Exactly solvable pieces for the SU(3) Heisenberg model on a modulated face-centred cubic lattice, J = (1, 1/2, 3/4)

SU(3) spins, each with three colours, sit on an infinite face-centred cubic lattice with a periodic pattern of couplings. Its 3D cell has two sites (A1, A2), and A2(0,1,0) is A2 shifted by (0,1,0) cells. Each cell's twelve bonds form three symmetry classes:
class 1, J₁ = 1: A1–A2, A1–A2(0,1,0), A1–A2(−1,1,0) (making sheets)
class 2, J₂ = 1/2: A1–A2(0,0,1), A1–A2(1,0,1), A1–A2(0,1,1) (making sheets)
class 3, J₃ = 3/4: A1–A1(1,0,0), A1–A1(0,1,0), A1–A1(1,−1,0), A2–A2(1,0,0), A2–A2(0,1,0), A2–A2(1,−1,0) (making sheets)
H = Σ J Pᵢⱼ counts each bond once, and Pᵢⱼ swaps two sites' colours. Bound the ground-state energy per site, e.

Decimal bounds are rounded outwards (lower ones down, upper ones up). Gaps and percentages come from the printed numbers.

Let pₖ be the mean of ⟨P⟩ over class k. The classes have 3/2, 3/2 and 3 bonds per site, so e = (3/2)p₁ + (3/4)p₂ + (9/4)p₃. An operator inequality on a small piece, averaged over its symmetry copies, constrains p₁, p₂ and p₃ in any state. Minimizing e under such constraints gives a lower bound. A piece's sites are numbered as listed. The sum C of all swaps within a set equals Σ (column − row) over the boxes of its Young diagram, which has at most three rows, and subsets' diagrams combine by the Littlewood–Richardson rule. Diagrams are given by row lengths, in the order of the C terms.

Single bonds allow −1 ≤ p₁, p₂, p₃ ≤ 1, so e ≥ −9/2, with the optimum p = (−1, −1, −1).

Stars.
(a) On the six-arm star {A1, A2, A2(0,1,0), A2(0,0,1), A2(−1,1,0), A2(1,0,1), A2(0,1,1)}, P₁₂+P₁₃+P₁₄+P₁₅+P₁₆+P₁₇ = C(1…7) − C(2…7) has minimum −2, at [3,3,1] [3,3] (C = 1, 3), [4,2,1] [4,2] (C = 3, 5) and [5,1,1] [5,1] (C = 7, 9), and next −1. Its bonds 1–2, 1–3, 1–5 (class 1) and 1–4, 1–6, 1–7 (class 2) give 3p₁ + 3p₂ ≥ −2, which the last optimum's −6 violates.
(b) On the nine-arm star {A1, A2, A1(1,0,0), A1(−1,0,0), A1(0,1,0), A1(0,−1,0), A2(0,1,0), A1(1,−1,0), A1(−1,1,0), A2(−1,1,0)}, P₁₂+P₁₃+P₁₄+P₁₅+P₁₆+P₁₇+P₁₈+P₁₉+P₁,₁₀ = C(1…10) − C(2…10) has minimum −2, at [5,4,1] [5,4] (C = 10, 12), [6,3,1] [6,3] (C = 13, 15), [7,2,1] [7,2] (C = 18, 20) and others, and next −1. Its bonds 1–2, 1–7, 1–10 (class 1) and 1–3, 1–4, 1–5, 1–6, 1–8, 1–9 (class 3) give 3p₁ + 6p₃ ≥ −2, which the last optimum's −9 violates.
(c) On the twelve-arm star {A1, A2, A1(1,0,0), A1(−1,0,0), A1(0,1,0), A1(0,−1,0), A2(0,1,0), A2(0,0,1), A1(1,−1,0), A1(−1,1,0), A2(−1,1,0), A2(1,0,1), A2(0,1,1)}, P₁₂+P₁₃+P₁₄+P₁₅+P₁₆+P₁₇+P₁₈+P₁₉+P₁,₁₀+P₁,₁₁+P₁,₁₂+P₁,₁₃ = C(1…13) − C(2…13) has minimum −2, at [6,6,1] [6,6] (C = 22, 24), [7,5,1] [7,5] (C = 24, 26), [8,4,1] [8,4] (C = 28, 30) and others, and next −1. Its three class-1, three class-2 and six class-3 bonds give 3p₁ + 3p₂ + 6p₃ ≥ −2, which the last optimum's −12 violates.
By (a), (b) and (c), e = (1/8)(3p₁ + 3p₂) + (1/4)(3p₁ + 6p₃) + (1/8)(3p₁ + 3p₂ + 6p₃) ≥ −1/4 − 1/2 − 1/4 = −1, now at p = (−2/3, 0, 0).

Simplices gain nothing, as p = (−2/3, 0, 0) still satisfies all 5 inequalities kept for these pieces, which aren't listed here.

Complete multipartite pieces.
(d) On the complete multipartite graph of 1 + 1 + 4 sites {A1, A2, A1(0,−1,0), A2(0,1,0), A1(1,−1,0), A2(−1,1,0)}, P₁₂+P₁₃+P₁₄+P₁₅+P₁₆+P₂₃+P₂₄+P₂₅+P₂₆ = C(1…6) − C(3…6) has minimum −3, at [2³] [2,2] (C = −3, 0) and [4,1,1] [4] (C = 3, 6), and next −2, at [3,2,1] [3,1] (C = 0, 2). Its bonds 1–2, 1–4, 1–6, 2–3, 2–5 (class 1) and 1–3, 1–5, 2–4, 2–6 (class 3) give 5p₁ + 4p₃ ≥ −3, which the last optimum's −10/3 violates.
By (b), (c) and (d), e = (1/24)(3p₁ + 6p₃) + (1/4)(3p₁ + 3p₂ + 6p₃) + (1/8)(5p₁ + 4p₃) ≥ −1/12 − 1/2 − 3/8 = −23/24, now at p = (−5/9, 0, −1/18).

Pieces with weighted inner bonds.
(e) On the 6-site piece {A1, A2, A1(0,−1,0), A1(1,−1,0), A2(0,1,0), A2(−1,1,0)}, 4P₁₂ + 2(P₁₃+P₁₄+P₁₅+P₁₆+P₂₃+P₂₄+P₂₅+P₂₆) + P₃₄+P₅₆ = 2C(1…6) − 2C(3…6) + C(5,6) + C(3,4) + 2C(1,2) has minimum −6, at [2³] [2,1,1] [1,1] [1,1] [1,1] (C = −3, −2, −1, −1, −1), [3,2,1] [3,1] [2] [1,1] [1,1] (C = 0, 2, 1, −1, −1), [4,1,1] [4] [2] [2] [1,1] (C = 3, 6, 1, 1, −1) and others, and next −4. Its five class-1 and six class-3 bonds, counted with their weights, give 12p₁ + 10p₃ ≥ −6, which the last optimum's −65/9 violates.
By (b), (c) and (e), e = (1/28)(3p₁ + 6p₃) + (1/4)(3p₁ + 3p₂ + 6p₃) + (3/56)(12p₁ + 10p₃) ≥ −1/14 − 1/2 − 9/28 = −25/28, now at p = (−8/21, 0, −1/7).

Trial states give upper bounds.
A group of n sites, antisymmetrized in n colours, has P = −1 inside. Between groups of n and m sites with s colours in common, ⟨P⟩ = s/(nm).
Colour {A1, A2(0,1,0)} with 1,2, {A2, A1(0,−1,0)} with 1,3 and {A1(0,0,1), A2(0,1,1)} with 2,3, and repeat by (2,−1,0), (1,0,1) and (1,−2,0). Then p₁ = (3 × (−1) + 6 × 1/4)/9 = −1/6, p₂ = (6 × 1/4 + 3 × 1/2)/9 = 1/3 and p₃ = 1/4, so e ≤ 9/16 = 0.5625.
Colour {A1, A1(0,1,0), A2(0,1,0)} with 1,2,3 and {A2, A1(0,−1,0), A2(0,−1,0)} with 1,2,3, and repeat by (2,−1,0), (1,0,1) and (1,−2,0). Then p₁ = (4 × (−1) + 5 × 1/3)/9 = −7/27, p₂ = 1/3 and p₃ = (2 × (−1) + 16 × 1/3)/18 = 5/27, so e ≤ 5/18 < 0.2778.
Random colours have e = 3/2, and the second state gains 11/9 on that.

Each row keeps the pieces above it, except in the last column. Gaps run from the exact fractions above to the 5/18 of the second state, relative to that gain.
pieces added | inequalities kept for these pieces (the strongest for each left side) | e ≥ | gap | e ≥ from these and single bonds
single bonds | 6 | −4.5000 | 391% | −4.5000
stars | 22 | −1.0000 | 105% | −1.0000
simplices | 5 | −1.0000 | 105% | −1.5000
complete multipartite pieces | 11 | −0.9584 | 101% | −1.5000
pieces with weighted inner bonds | 168 | −0.8929 | 96% | −1.2858
The last column also rests on:
  3p₂ + 3p₃ ≥ −2, from equal weights on the tetrahedron {A1, A1(−1,0,0), A1(0,−1,0), A2(0,0,1)}
  3p₁ + 3p₃ ≥ −2, from equal weights on the tetrahedron {A1, A1(1,0,0), A1(0,1,0), A2(0,1,0)}
  2p₁ + 2p₂ + 5p₃ ≥ −3, from equal weights on the complete multipartite graph of 1 + 1 + 4 sites {A1, A1(1,0,0), A1(0,1,0), A2(0,1,0), A1(1,−1,0), A2(1,0,1)}
  5p₂ + 4p₃ ≥ −3, from equal weights on the complete multipartite graph of 1 + 1 + 4 sites {A1, A2(0,0,1), A1(−1,0,0), A1(0,−1,0), A2(1,0,1), A2(0,1,1)}
  4p₁ + 5p₂ + 11p₃ ≥ −6, from weights 3 (1–2), 2 (1–3, 1–4, 1–5, 1–6, 2–3, 2–4, 2–5, 2–6) and 1 (5–6) on the 6-site piece {A1, A1(1,0,0), A1(0,1,0), A2(0,1,0), A1(1,−1,0), A2(1,0,1)}
  12p₂ + 10p₃ ≥ −6, from weights 4 (1–2), 2 (1–3, 1–4, 1–5, 1–6, 2–3, 2–4, 2–5, 2–6) and 1 (3–4, 5–6) on the 6-site piece {A1, A2(0,0,1), A1(−1,0,0), A1(0,−1,0), A2(1,0,1), A2(0,1,1)}
  for simplices, e = (1/4)(3p₂ + 3p₃) + (1/2)(3p₁ + 3p₃) ≥ −1/2 − 1 = −3/2
  for complete multipartite pieces, e = (1/5)(5p₁ + 4p₃) + (1/4)(2p₁ + 2p₂ + 5p₃) + (1/20)(5p₂ + 4p₃) ≥ −3/5 − 3/4 − 3/20 = −3/2
  for pieces with weighted inner bonds, e = (3/28)(4p₁ + 5p₂ + 11p₃) + (5/56)(12p₁ + 10p₃) + (1/56)(12p₂ + 10p₃) ≥ −9/14 − 15/28 − 3/28 = −9/7
Of the inequalities kept in all rows together, 195 aren't printed above, as no bound in the table needs them.

So −0.8929 ≤ e ≤ 0.2778. The second state leaves slack 7/3 in (b), 10/3 in (c) and 128/27 in (e). Multiplied by 1/28, 1/4 and 3/56, that is 7%, 71% and 22% of the gap of 295/252. With e ≤ 5/18, single bonds and the lettered inequalities force −0.834 ≤ p₃ ≤ 0.680.

With unweighted pieces alone, the bound depends on the number of colours as follows:
colours | inequalities that decide | e ≥
2 | 2p₂ + p₃ ≥ 0 (triangle); 3p₃ ≥ 0 (triangle); 2p₁ + p₃ ≥ 0 (triangle) | 0
3 | 3p₁ + 6p₃ ≥ −2 (nine-arm star); 3p₁ + 3p₂ + 6p₃ ≥ −2 (twelve-arm star); 5p₁ + 4p₃ ≥ −3 (complete multipartite graph of 1 + 1 + 4 sites) | −23/24
4 | 3p₁ + 3p₂ ≥ −3 (six-arm star); 3p₁ + 6p₃ ≥ −3 (nine-arm star); 3p₁ + 3p₂ + 6p₃ ≥ −3 (twelve-arm star) | −3/2
5 | p₁ ≥ −1 (bond); 3p₁ + 6p₃ ≥ −4 (nine-arm star); 3p₁ + 3p₂ + 6p₃ ≥ −4 (twelve-arm star) | −15/8
6 | p₁ ≥ −1 (bond); 3p₁ + 6p₃ ≥ −5 (nine-arm star); 3p₁ + 3p₂ + 6p₃ ≥ −5 (twelve-arm star) | −9/4
8 | p₁ ≥ −1 (bond); 3p₁ + 6p₃ ≥ −7 (nine-arm star); 3p₁ + 3p₂ + 6p₃ ≥ −7 (twelve-arm star) | −3